Heat-bath dynamics of the paths of a 4-state Markov chain

A doubly infinite sequence of the letters a, b, c, d is a stationary Markov chain, whose transition matrix is [[1,1,1,0], [2,0,1,0], [1,0,0,2], [0,1,1,1]]/3. At rate 1 each site is redrawn given all the others. Bound the generator's gap Δ in equilibrium.

All bounds are rounded outwards (lower ones down, upper ones up). The percentage width comes from the printed bounds, as does the percentage after “at least”, which is rounded down.

Minus the generator is H = Σhᵢ, with projectors hᵢ = 1 − (conditional average over site i). In each context, with a dot for that site, the odds of a:b:c:d are
1:2:1:0 in a·a
1:1:0:0 in a·c
2:0:1:0 in b·a
1:0:0:2 in c·b c·c
0:2:1:0 in d·a
0:1:0:1 in d·c
0:0:2:1 in d·d
Elsewhere its value is forced.
The moves connect all fillings of 5 or more sites, so only constants are invariant.

Path coupling gives Δ ≥ κ if a one-site difference between two copies always heals faster, by κ, than it spreads. The same update rule extends to forbidden configurations, so the copies may pass through those. The difference heals at rate 1, and spreads at the total variation by which it shifts a neighbour's law. When the site beyond is a, b, c, d, that is:
difference | left | right | worst total
a/b | 3/4, 1/3, 2/3, 1 | 1/2, 0, 1/2, 0 | 3/2
a/c | 1/4, 1/3, 2/3, 1/2 | 3/4, 2/3, 2/3, 1 | 5/3
a/d | 3/4, 2/3, 1, 2/3 | 1/4, 1, 1/2, 1/3 | 2
b/c | 1/2, 0, 0, 1/2 | 1/3, 2/3, 2/3, 1 | 3/2
b/d | 1, 1, 1/3, 2/3 | 2/3, 1, 1, 1/3 | 2
c/d | 1, 1, 1/3, 2/3 | 1, 1/3, 1/2, 2/3 | 2
So κ = 1 − 2 = −1, which fails.

H² is H plus anticommutators, and only nearby ones can be negative. They obey {hᵢ,hⱼ} ≥ −c(hᵢ + hⱼ), with c the largest canonical correlation below 1 between the two sites, given the rest. The leading cases, one for each nonzero value:
context | joint weights | c²
a··a | [[1,2,1,0], [2,0,1,0], [1,0,0,0], [0,0,0,0]] | 48x² − 21x + 1 = 0, x = (21 + √249)/96
a··b | [[1,0,0,0], [2,0,0,0], [1,0,0,2], [0,0,0,0]] | 1/2
a··c | [[1,1,0,0], [2,0,0,0], [1,0,0,2], [0,0,0,0]] | 24x² − 21x + 4 = 0, x = (21 + √57)/48
b··a | [[2,4,2,0], [0,0,0,0], [1,0,0,0], [0,0,0,0]] | 1/4
b··b | [[2,0,0,0], [0,0,0,0], [1,0,0,2], [0,0,0,0]] | 4²/(2·3·3·2) = 4/9
b··c | [[2,2,0,0], [0,0,0,0], [1,0,0,2], [0,0,0,0]] | 11/18
c··a | [[1,2,1,0], [0,0,0,0], [0,0,0,0], [0,4,2,0]] | 1/6
d··a | [[0,0,0,0], [2,0,1,0], [1,0,0,0], [0,2,1,0]] | 27x² − 21x + 1 = 0, x = (7 + √37)/18
d··b | [[0,0,0,0], [2,0,0,0], [1,0,0,2], [0,0,0,1]] | 5/9
d··c | [[0,0,0,0], [2,0,0,0], [1,0,0,2], [0,1,0,1]] | (9x − 2)(3x − 2) = 0, x = 2/3
So c ≤ 0.853: H² ≥ (1 − 2c)H has coefficient −0.706 and fails.

The transfer matrix on a, b, c, d is [[1,1,1,0], [2,0,1,0], [1,0,0,2], [0,1,1,1]]/3. From (3x + 1)²(3x − 1)(x − 1) = 0 its top eigenvalue is 1, with left vector (5, 3, 4, 4) and right (1, 1, 1, 1). So P(aa) = 5/48, P(ab) = 5/48, P(ac) = 5/48, P(ba) = 1/8, P(bc) = 1/16, P(ca) = 1/12, P(cd) = 1/6, P(db) = 1/12, P(dc) = 1/12, P(dd) = 1/12.

Upper bounds. A test function Σₓe^(ikx)uₓ gives Δ ≤ f/S, its Dirichlet form over its variance, per site. Below, [w] is 1 where the string w occurs and 0 elsewhere. For u = [c] − [d] at k = π, f sums probability × rate × |change|² over one direction of each move that contributes: a(c→a)a 5/144 × 1/4 × 1; a(c→b)a 5/144 × 1/2 × 1; b(c→a)a 1/48 × 2/3 × 1; c(d→a)b 1/18 × 1/3 × 1; c(d→a)c 1/18 × 1/3 × 1; d(c→b)a 1/36 × 2/3 × 1; d(d→b)c 1/36 × 1/2 × 1; d(d→c)d 1/36 × 2/3 × 4. S is the Fourier sum of the covariances at all distances. The best few distinct bounds from each length of string, with k the best multiple of π/2 or π/3 for each u:
u | mean | covariance at distance 0, 1, … | k | S | f | Δ ≤
[c] | 1/4 | 3/16, −1/16, 1/48 | π | 3/8 | 133/1728 | 133/648
[a] − [c] | 1/16 | 143/256, −67/768, 31/256 | π | 35/32 | 187/864 | 187/945
[a] − [d] | 1/16 | 143/256, 47/256, 151/2304 | 0 | 143/128 | 137/576 | 0.213
[c] − [d] | 0 | 1/2, −1/6, 1/18 | π | 1 | 317/1728 | 0.184
[ba] | 1/8 | 7/64, −1/64, 7/576 | π | 3/16 | 29/432 | 29/81
[cd] | 1/6 | 5/36, −1/36, 1/108 | π | 2/9 | 1/18 | 1/4
Optimizing u on 2, 3, 4, 5 sites (6, 15, 38, 95 parameters, 0.06 s) gives Δ ≤ 0.0919, 0.0691, 0.0647, 0.0635 at k = π.

Lower bounds. Let εₘ be the least nonzero level of m consecutive terms with the worst fixed boundary. Terms more than 1 apart commute, so their products are ≥ 0, and ‖h‖ ≤ 1. Squaring the block and adding its translates, as Knabe did, then gives Δ ≥ (mεₘ − 1)/(m − 1), which no length below makes positive. A semidefinite program also finds a γ for which H² − γH splits into positive m-term pieces and positive distant products, so Δ ≥ γ.
m | largest matrix | εₘ ≥ | that boundary | unknowns in the program | γ | seconds
2 | 6 | 0.1474 | d…a | 10 | fails (≈ −0.51) | 0.04
3 | 15 | 0.0816 | b…c | 98 | fails (≈ −0.064) | 0.06
4 | 37 | 0.0217 | b…d | 728 | 0.0176 | 0.4
5 | 92 | 0.0228 | b…b | 5016 | 0.0591 | 23
6 | 231 | 0.0302 | a…b | – | not run | 0.2

So 0.0591 ≤ Δ ≤ 0.0635, a width of 6.9% of the upper bound. The level ε₆ ≤ 0.0303, with 2, 14, 26, 36, 20, 2% of its energy on successive terms, lies at least 48% below Δ: the ends put it inside the bulk gap.